Raising a lower bound a few Pauli strings at a time: 10 electrons in 8 orbitals of the molecule CN=NC with its N2–N3–C4 angle at 155°

The molecule C₂H₆N₂ (SMILES CN=NC, with its heavy atoms numbered from the left), with its N2–N3–C4 angle set to 155°. Bond lengths in Å: C1–N2, N3–C4 1.43; N2–N3 1.24. We keep 10 electrons in 8 atom-centred combinations of RHF/cc-pVDZ orbitals, and freeze the other 22. They are 1 = sp(N3→C4), 2 = sp(C4→N3), 3 = sp(C1→N2), 4 = sp(N2→C1), 5 = sp(N2), 6 = p(N2), 7 = p(N3), 8 = sp(N3).

We keep only the states in which each of the orbital pairs (1, 2), (3, 4) and (6, 7) holds one up and one down electron. Orbitals 5 and 8 stay full. Each electron is then a qubit, which is 0 in the first orbital of its pair and 1 in the second. Qubits 1, 2 and 3 are the pairs' up electrons, and 4, 5 and 6 their down electrons. Leaving out states can only raise the energy, so a lower bound for these qubits is not one for the whole active space. In Pauli strings, with rounded coefficients in millihartree and without its constant or any very small terms, H is defined as the average of this sum and its image under the exchange of qubits 1 ↔ 4, 2 ↔ 5 and 3 ↔ 6:
−1010 X1 − 283 Z1 − 991 X2 + 191 Z2 − 380 X3 − 2 Z3 − 23 Z1Z2 + 7 X1Z3 + 4 Y1Y3 − 5 Z1X3 − 63 Z1Z3 + 15 X1X4 + 2 X1Z4 + 170 Z1Z4 − 24 Z1Z5 + 2 X1X6 − 15 Z1X6 − 104 Z1Z6 − 7 X2Z3 + 3 Y2Y3 + 8 Z2X3 − 72 Z2Z3 + 17 X2X5 + 7 X2Z5 + 172 Z2Z5 + 3 X2X6 − 3 X2Z6 + 14 Z2X6 − 107 Z2Z6 + 7 X3X6 + 170 Z3Z6

E₀ is the lowest eigenvalue of this H. Its energy is linear in the moments, the expectation values of Pauli strings. As H is real, we can take the state to be real, so that strings with an odd number of Y's have moment zero. We also average the state over the exchange, so that a string and its image have the same moment. Minimizing ⟨H⟩ over all values of the moments that meet a chosen set of necessary conditions is a semidefinite program, and gives a lower bound (the moment or sum-of-squares hierarchy, or bootstrap).

The conditions that we impose are:
- Box bounds: every moment is within ±1.
- The square O†O has ⟨O†O⟩ ≥ 0 for every real combination O of the operators in a chosen basis, so that their moment matrix ⟨A†B⟩ is positive semidefinite. The basis can hold 1 and any string on one or two qubits, times i if it has an odd number of Y's. Products follow from X² = Y² = Z² = 1, XY = iZ, YZ = iX and ZX = iY. A moment enters the program when it first appears in H or in a condition, so a larger basis can bring new unknowns. So we test a candidate on the known part of its matrix, leaving out the operators whose products with it are new moments.

This H is small enough to diagonalize, so we do that first. To make a trial state, we take the main kets of the exact lowest state, and optimize and round their amplitudes. This trial state, which we don't normalize, gives an upper bound. Its kets give the qubits in order, with Z = 1 on 0 and Z = −1 on 1.
ψ = 20|001010⟩ + 20|010001⟩ + 19|011000⟩ + 19|011010⟩ + 19|001110⟩ + 19|011110⟩ + 19|110001⟩ + 19|000011⟩ + 19|010011⟩ + 19|110011⟩ + 18|011100⟩ + 18|101010⟩ + 18|010101⟩ + 18|100011⟩ + 17|111000⟩ + 17|111010⟩ + 17|000111⟩ + 17|010111⟩ + 14|010000⟩ + 14|001000⟩ + 14|000010⟩ + 14|000001⟩ + 13|001100⟩ + 13|010010⟩ + 13|100001⟩ + 13|011011⟩ + 13|111011⟩ + 13|011111⟩ + 12|110000⟩ + 12|101000⟩ + 12|010100⟩ + 12|100010⟩ + 12|000110⟩ + 12|101110⟩ + 12|111110⟩ + 12|000101⟩ + 12|110101⟩ + 12|110111⟩ + 11|000000⟩ + 11|111100⟩ + 11|110010⟩ + 11|010110⟩ + 11|011001⟩ + 11|111001⟩ + 11|011101⟩ + 11|001011⟩ + 11|101011⟩ + 11|100111⟩ + 11|001111⟩ + 10|111111⟩ + 9|100000⟩ + 9|000100⟩ + 8|101100⟩ + 8|100101⟩ + 8|111101⟩ + 8|101111⟩ + 7|110100⟩ + 7|100110⟩ + 7|110110⟩ + 7|001001⟩ + 7|101001⟩ + 7|001101⟩ + 5|100100⟩ + 5|101101⟩
Its energy is U ≈ −2455.649. By the gap we mean U minus the lower bound, and by a gain or loss a rise or fall of the lower bound. We also use E₀ to judge our progress and decide when to stop.

We start with these operators in the basis:
Basis: 1, X1, Z1, X2, Z2, X3, Z3, X4, Z4, X5, Z5, X6, Z6
The bound is then −2971.

At each step we look for single operators or small groups that would rule out the current minimizer, and shortlist them, mainly by cheap estimates that use ψ. We try each candidate by solving again, and keep the one that raises the bound most per operator. Those that we show or work through are picked afterwards: the winner, and a sample that favours large gains and violations. Choices are made before rounding, and ties or very near ties are broken arbitrarily. Gains, losses and computed bounds follow from the rounded gaps, so a very small gain or loss shows as zero. Moments, matrix entries, weights and other diagnostics are each rounded from unrounded values, so they can disagree in the last digits, or show as zero when small. Numbers are computed in floating point unless they are called proved. Proved bounds are rounded outwards, and the windows between them come from the printed numbers. By the minimizer we mean the optimal moments, taken near their analytic centre if they aren't unique.

The dual solution is a certificate: it writes ⟨H⟩ as the bound plus nonnegative terms, such as weighted squares. A term's slack is its value in ψ, so the slacks add up to the gap and show where the bound, or ψ, falls short. In a tight certificate, an operator's square can therefore have a large weight only if the operator nearly annihilates ψ. A certificate's split into squares isn't unique, so squares that we quote in different places can come from different splits. If a square averages to −v at the minimizer, forcing it up to zero should raise the bound by about kv²/2, where k is its stiffness. A new operator often gains more than that, since it allows other squares too. One extra solve gives the stiffness of every square: 1/k = gᵀ(∇²Φ)⁻¹g, where g is the gradient of that average with respect to the independent moments, and Φ = −μ Σ log det is the interior-point solver's barrier, summed over the blocks and scalar inequalities, at the central path's point with μ = gap/200. These estimates can be a poor guide, so we leave them out of a step's table, or its set of worked examples, if that has an estimate far above the gap.

Step 1. The gap is 515. We try 31 candidates, and show 7.
Terms with most slack, taking at most one from each block: the square of Z2 + Z5 − 0.77 Z3 − 0.77 Z6 + … with weight 66 has 157.
add | lowest eigenvector of the enlarged matrix | eigenvalue −v | eigenvector's square in ψ | k | kv²/2 | gain
iY2 | 0.8 Z2 − 0.5 iY2 + 0.1 Z3 − 0.1 Z6 + … | −0.55 | 0.18 | 180 | 27 | 186
iY1Z4 | 0.8 X1 − 0.5 iY1Z4 + 0.3 Z1 − 0.1 X2 + … | −0.55 | 0.17 | 6300 | 953 | 150
iY2X3 | 0.6 Z3 − 0.6 iY2X3 + 0.6 Z2 + 0.07 X2 | −1.0 | 0.38 | 21 | 11 | 147
X2Z5 | 0.7 Z5 − 0.5 X2Z5 + 0.5 Z2 − 0.1 + … | −0.41 | 0.20 | 7300 | 614 | 130
iZ2Y5 | 0.8 X5 − 0.5 iZ2Y5 − 0.2 Z5 − 0.1 X4 + … | −0.55 | 0.17 | 6200 | 938 | 152
X3X6, Y3Y6 | 0.7 X3X6 − 0.5 Y3Y6 − 0.3 X3 − 0.3 X6 + … | −0.48 | 0.052 | 5700 | 657 | 132
iX5Y6 | 0.6 Z5 − 0.6 iX5Y6 + 0.6 Z6 + 0.07 X6 | −1.0 | 0.38 | 21 | 11 | 161
We keep iY2. To see why iY2 and Z2 go together, note that iY2|011010⟩ = Z2|001010⟩. These kets have amplitudes 19 and 20 in ψ, so they cancel in iY2 − 0.95 Z2. Its square averages to 0.055 in ψ, against 1.0 for iY2 alone. The new certificate has iY2 in the square of Z2 − 0.96 iY2 + 0.18 Z5 + 0.22 + …, with weight 472, and its cross terms with iY2 supply −904 of the coefficient −991 of ⟨X2⟩ in ⟨H⟩.

Step 2. The gap is 329. We try 30 candidates, and show 13.
(a) The minimizer has ⟨Y2Y3⟩ = −1 (−0.04 in ψ; coefficient 3 in ⟨H⟩, counting every term with this moment), ⟨Z3Z6⟩ = −1.00 (−0.40 in ψ) and ⟨X3⟩ = 1. For O = iY3 − Z3 + 0.6 iY2 − 0.6 Z6,
⟨O†O⟩ = 2.72 − 2⟨X3⟩ + 1.2⟨Y2Y3⟩ + 1.2⟨Z3Z6⟩ = 2.72 − 2.00 − 1.20 − 1.20 = −1.68, against 0.38 in ψ.
Adding iY3 would give the enlarged matrix the lowest eigenvalue −0.80, whose eigenvector's square has stiffness 38, which suggests a gain of 12. It gains 165.
(b) The minimizer has ⟨Z1Z3⟩ = −0.99 (0.00 in ψ), ⟨Y1Y3⟩ = −1 (−0.02 in ψ; coefficient 4 in ⟨H⟩) and ⟨X1X3⟩ = 0.99. For O = Z4 + Z6 − iY4X6,
⟨O†O⟩ = 3 + 2⟨Z1Z3⟩ − 2⟨X1X3⟩ + 2⟨Y1Y3⟩ = 3.00 − 1.98 − 1.98 − 2.00 = −2.96, against 1.2 in ψ.
Adding iY4X6 would bring in the new moment ⟨Y1X3Y5⟩, and give eigenvalue −1.0 and stiffness 34, so we expect 17. It gains 150.
Gains from other candidates: iY1X3 → 150; iY1Z3 → 42; iY1Z4 → 151; iZ1Y4 → 151; Z1Z4 → 151; iY1X6 → 134; iX2Y3 → 118; X3X4 and Y3Y4 → 38; iY3Z6 → 128; iY4Z6 → 42; iX5Y6 → 118.
We keep iY3. Note that iY3|000010⟩ = Z3|001010⟩. These kets have amplitudes 14 and 20 in ψ, so they cancel in iY3 − 0.7 Z3. Its square averages to 0.21 in ψ, against 1.0 for iY3 alone. The new certificate has iY3 in the square of Z3 − 0.87 iY3 + 0.42 Z6 − 0.24 Z4 + …, with weight 200, and its cross terms with iY3 supply −349 of the coefficient −380 of ⟨X3⟩ in ⟨H⟩.

In tables, O combines the new operators, and perhaps some already in the basis, so that its square has a negative average at the minimizer.

Step 3. The gap is 164.0. We try 29 candidates, and show 8.
The minimizer has ⟨Z1Z4⟩ = −0.94 (−0.11 in ψ) and ⟨X1⟩ = 0.98. For O = Z4 + 0.7 Z1 − 0.7 X1Z4,
⟨O†O⟩ = 1.98 + 1.4⟨Z1Z4⟩ − 1.4⟨X1⟩ = 1.98 − 1.32 − 1.37 = −0.71, against 0.48 in ψ.
Adding X1Z4 would bring in 8 new moments. It gains 114.0.
Other candidates:
add | O | ⟨O†O⟩ | in ψ | gain
iY1 | iY1 + 0.9 iY3 − 0.7 Z1 − 0.6 Z3 | −1.7 | 0.28 | 157.8
iY4 | Z4 + 0.7 Z1 − 0.7 iY4 | −0.71 | 0.48 | 153.9
iY1X3 | iY1X3 − 0.8 Z3 − 0.7 Z1 | −1.0 | 0.86 | 63.0
iZ1Y4 | X4 − 0.7 X5 − 0.7 iZ1Y4 | −0.72 | 0.52 | 143.5
Z1Z4 | X1 − Z1Z4 − 1.4 | −1.4 | 1.0 | 143.8
iX2Y4 | Z4 + 0.7 Z1 − 0.7 iX2Y4 | −0.62 | 0.52 | 106.5
iX4Y6 | iX4Y6 − 0.8 Z4 − 0.7 Z6 | −1.0 | 0.86 | 5.2
We keep iY1. Note that iY1|110001⟩ = Z1|010001⟩. These kets have amplitudes 19 and 20 in ψ, so they cancel in iY1 − 0.95 Z1. Its square averages to 0.074 in ψ, against 1.0 for iY1 alone. The new certificate has iY1 in the square of Z1 − 0.99 iY1 + 0.18 Z4 − 0.15 X1 + …, with weight 479, and its cross terms with iY1 supply −950 of the coefficient −1010 of ⟨X1⟩ in ⟨H⟩.

Step 4. The gap is 6.22. We try 30 candidates, and show 10.
(a) The minimizer has ⟨X2X3⟩ = 0.956 (0.89 in ψ; coefficient 0 in ⟨H⟩) and ⟨Z3Z6⟩ = −0.42. For O = Z6 − 0.9 iX5Y6 + 0.4 Z3,
⟨O†O⟩ = 1.97 − 1.8⟨X2X3⟩ + 0.8⟨Z3Z6⟩ = 1.970 − 1.721 − 0.336 = −0.087, against 0.054 in ψ.
Adding iX5Y6 would bring in the new moments ⟨Y1X5Y6⟩, ⟨X2Y3Y5⟩ and ⟨X2Y3Y6⟩, and give eigenvalue −0.046 and stiffness 130, so we expect 0.14. It gains 0.12.
(b) The minimizer has ⟨X3X6⟩ = 0.64 (0.99 in ψ; coefficient 7 in ⟨H⟩) and ⟨X3⟩ = 0.90. For O = X3 + X6 − 0.7 Z3Z6 − 1.9,
⟨O†O⟩ = 6.1 + 2⟨X3X6⟩ − 7.6⟨X3⟩ + 2.66⟨Z3Z6⟩ = 6.10 + 1.28 − 6.84 − 1.12 = −0.58, against 0.10 in ψ.
Adding Z3Z6 would bring in 4 new moments, and give eigenvalue −0.10 and stiffness 2300, so we expect 12, except that a gain can't exceed the gap. It gains 2.35.
Gains from other candidates: iX1Y4 → 0.30; X1Z4 → 0.42; iY2X5 and Z2X5 → 1.25; Z2X5 → 1.15; iY2X6 and Z2X6 → 0.13; X3X6 → 1.20; iY3Z6 → 0.12; Z3X6 → 2.32.
We keep Z3Z6. The new certificate has Z3Z6 in the square of X3 + 0.97 X6 − 0.84 Z3Z6 − 2.14 + …, with weight 3.8.

Step 5. The gap is 3.87. We try 30 candidates, and show 9.
The minimizer has ⟨X2X5⟩ = 0.902 (0.97 in ψ; coefficient 17 in ⟨H⟩), ⟨X2⟩ = 0.9703 and ⟨Z2Z5⟩ = −0.150. For O = X2 + X5 − 0.3 Z2Z5 − 2,
⟨O†O⟩ = 6.09 + 2⟨X2X5⟩ − 8⟨X2⟩ + 1.2⟨Z2Z5⟩ = 6.090 + 1.804 − 7.762 − 0.180 = −0.048, against 0.086 in ψ.
Adding Z2Z5 would bring in 5 new moments, and give eigenvalue −0.020 and stiffness 17000, so we expect 3.4. It gains 1.14.
Gains from other candidates: X1X4 → 1.02; Z1X4 → 0.88; iZ1Y4 → 1.07; Z1Z4 → 1.02; X2X5 → 1.00; iY2X5 and Z2X5 → 1.15; iY2Z5 → 0.03; Z2X5 → 1.02.
We keep Z2Z5.

Step 6. The gap is 2.728. We try 29 candidates, and show 7.
Terms with most slack: the square of Z1 − 0.94 iY1 + 0.26 X4 − 0.58 + … with weight 128 has 1.4.
add | eigenvector | −v | in ψ | k | kv²/2 | gain
X1X4 | 0.5 X1X4 − 0.5 X1 − 0.5 X4 + 0.5 + … | −0.037 | 0.019 | 5900 | 4.0 | 0.983
X1Z4 | 0.4 X4 + 0.3 X1 + 0.2 X1Z4 − 0.8 + … | −0.0044 | 0.0066 | 250000 | 2.4 | 0.409
iY1X4 | 0.5 X5 + 0.5 iY1 − 0.4 X1 − 0.3 iY1X4 + … | −0.0037 | 0.010 | 450 | 0.003 | 0.042
iY1X4, Z1X4 | 0.5 Z1 − 0.5 Z1X4 − 0.5 iY1 + 0.5 iY1X4 + … | −0.039 | 0.012 | 6000 | 4.6 | 0.999
Z1X4 | 0.7 Z1 − 0.4 iY1 − 0.3 Z1X4 + 0.3 + … | −0.013 | 0.0018 | 28000 | 2.4 | 0.854
iZ1Y4 | 0.6 X4 − 0.5 X2 + 0.4 Z1 − 0.1 iZ1Y4 + … | −0.0085 | 0.0039 | 570 | 0.021 | 1.056
iZ3Y4 | 0.6 X4 − 0.5 X2 + 0.5 X1 + 0.04 iZ3Y4 + … | −0.0013 | 0.034 | 9000 | 0.008 | 0.037
We keep iZ1Y4. The new certificate has iZ1Y4 in the square of Z1 − 0.96 iY1 − 0.08 iZ1Y4 − 0.51 + …, with weight 176.

Step 7. The gap is 1.672. We try 29 candidates, and show 8.
Terms with most slack: the square of iY2 + 0.99 iY1 − 0.96 Z1 − 0.96 Z2 + … with weight 110 has 0.76.
The minimizer has ⟨X1X4⟩ = 0.9246 (0.945 in ψ; coefficient 15 in ⟨H⟩) and ⟨X1⟩ = 0.9639. For O = X1 + X4 − X1X4 − 1,
⟨O†O⟩ = 4 + 4⟨X1X4⟩ − 8⟨X1⟩ = 4.0000 + 3.6984 − 7.7112 = −0.0128, against 0.078 in ψ.
Adding X1X4 would bring in 6 new moments, and give eigenvalue −0.013 and stiffness 2200, so we expect 0.19. It gains 0.158.
Gains from other candidates: iY4 → 0.088; X1Z4, iY1X4 and Z1X4 → 0.168; iY1X4 and Z1X4 → 0.157; iY1Z4 → 0.090; Z1X4 → 0.093; X2Z6 → 0.004; X3X5 → 0.002.
We keep X1X4. Note that X1X4|110001⟩ = X4|010001⟩. These kets have amplitudes 19 and 20 in ψ, so they cancel in X1X4 − 0.95 X4. Its square averages to 0.074 in ψ, against 1.0 for X1X4 alone. The new certificate has X1X4 in the square of iY1 − Z1 + 0.35 X1X4 − 0.27 X4 + 0.38 + …, with weight 52, and its cross terms with X1X4 supply 14 of the coefficient 15 of ⟨X1X4⟩ in ⟨H⟩.

Step 8. The gap is 1.514. We try 49 candidates, and show 7.
add | eigenvector | −v | in ψ | k | kv²/2 | gain
iY5, iX2Y5 | 0.7 X1X4 − 0.4 iX2Y5 + 0.4 iY5 − 0.2 X2 + … | −0.0040 | 0.0065 | 310 | 0.002 | 0.135
iY5, X2Z5 | 0.6 Z5 − 0.3 X2 − 0.3 X2Z5 + 0.6 + … | −0.00041 | 0.0011 | 360000 | 0.030 | 0.086
iZ1Y6, iZ5Y6 | 0.7 X5 − 0.4 X6 − 0.4 X2 + 0.4 X3 + … | −0.0012 | 0.0061 | 350 | <0.001 | 0.031
Z2X3, Z2X6 | 0.7 Z2 − 0.7 iY2 − 0.2 Z2X6 + 0.2 Z2X3 + … | −0.00071 | 0.0032 | 2800 | 0.001 | 0.018
iY2Z5 | 0.6 Z2Z5 + 0.5 X1X4 − 0.5 iY2Z5 − 0.2 + … | −0.040 | 0.0075 | 11 | 0.009 | 0.010
iZ2Y5 | 0.6 Z2Z5 + 0.5 X1X4 − 0.5 iZ2Y5 − 0.2 + … | −0.040 | 0.0075 | 10 | 0.008 | 0.006
Z2Z6 | 0.4 X2 + 0.3 X6 + 0.05 Z2Z6 − 0.8 + … | −0.0024 | 0.0020 | 10000 | 0.029 | 0.020
We keep iY5 and iX2Y5. Note that iY5|010011⟩ = Z5|010001⟩. These kets have amplitudes 19 and 20 in ψ, so they cancel in iY5 − 0.95 Z5. Its square averages to 0.055 in ψ, against 1.0 for iY5 alone. The new certificate has iY5 in the square of iY5 − 0.98 Z5 − 0.59 Z2 − 0.09 iX2Y5 + …, with weight 117, and its cross terms with iY5 supply −249 of the coefficient −991 of ⟨X2⟩ in ⟨H⟩.

Step 9. The gap is 1.379. We try 29 candidates, and show 6.
add | eigenvector | −v | in ψ | k | kv²/2 | gain
Z2X6 | 0.6 Z5 − 0.6 iY5 + 0.4 Z2X6 − 0.2 Z2 + … | −0.044 | 0.029 | 19 | 0.018 | 0.049
iX3Y5 | 0.7 iY5 − 0.6 Z5 + 0.2 Z3 − 0.1 iX3Y5 + … | −0.0044 | 0.0034 | 5200 | 0.050 | 0.185
iY3X5 | 0.7 iY3 − 0.5 Z3 − 0.3 iY3X5 − 0.2 Z6 + … | −0.0089 | 0.0038 | 1900 | 0.075 | 0.055
iY3Z6 | 0.6 iY3Z6 − 0.6 Z3Z6 + 0.3 X1X4 − 0.3 X3 + … | −0.087 | 0.057 | 10 | 0.038 | 0.051
iZ3Y6 | 0.6 iZ3Y6 − 0.6 Z3Z6 + 0.3 X1X4 − 0.3 X6 + … | −0.087 | 0.057 | 10 | 0.038 | 0.051
iY5X6 | 0.8 iY5 − 0.4 Z5 − 0.3 iX2Y5 − 0.1 iY5X6 + … | −0.0029 | 0.0040 | 5300 | 0.022 | 0.030
We keep iX3Y5.

With 10 operators added, the bound is −2456.843 and the gap is 1.194. We stop here, because little is left to gain in this way.

Putting every allowed operator into the basis would leave a gap of 0.838.

The sum-of-squares certificate for the conditions that we chose, rounded to rational numbers and verified in exact arithmetic, proves E₀ ≥ −2456.843. These are some of its main squares:
weight | operator | slack
492 | Z1 − iY1 + 0.17 Z4 − 0.14 + … | 0.40
486 | Z2 − 0.97 iY2 + 0.18 Z5 − 0.14 iY5 + … | 0.31
192 | Z3 − 0.91 iY3 + 0.39 Z6 − 0.07 Z5 + … | 0.36
10 | Z5 − 0.86 iY5 + 0.18 iY2 + 0.24 + … | 0.01
8.0 | X1 − 0.85 X1X4 + 0.53 X4 − 0.71 + … | 0.01
3.9 | X6 + 0.89 X3 − 0.8 Z3Z6 − 2.04 + … | 0.11

With the trial state, we have proved −2456.843 ≤ E₀ ≤ −2455.648, a window of 1.195. Our earlier diagonalization gave E₀ ≈ −2456.487, so the lower bound is off by 0.356 and the upper by 0.839.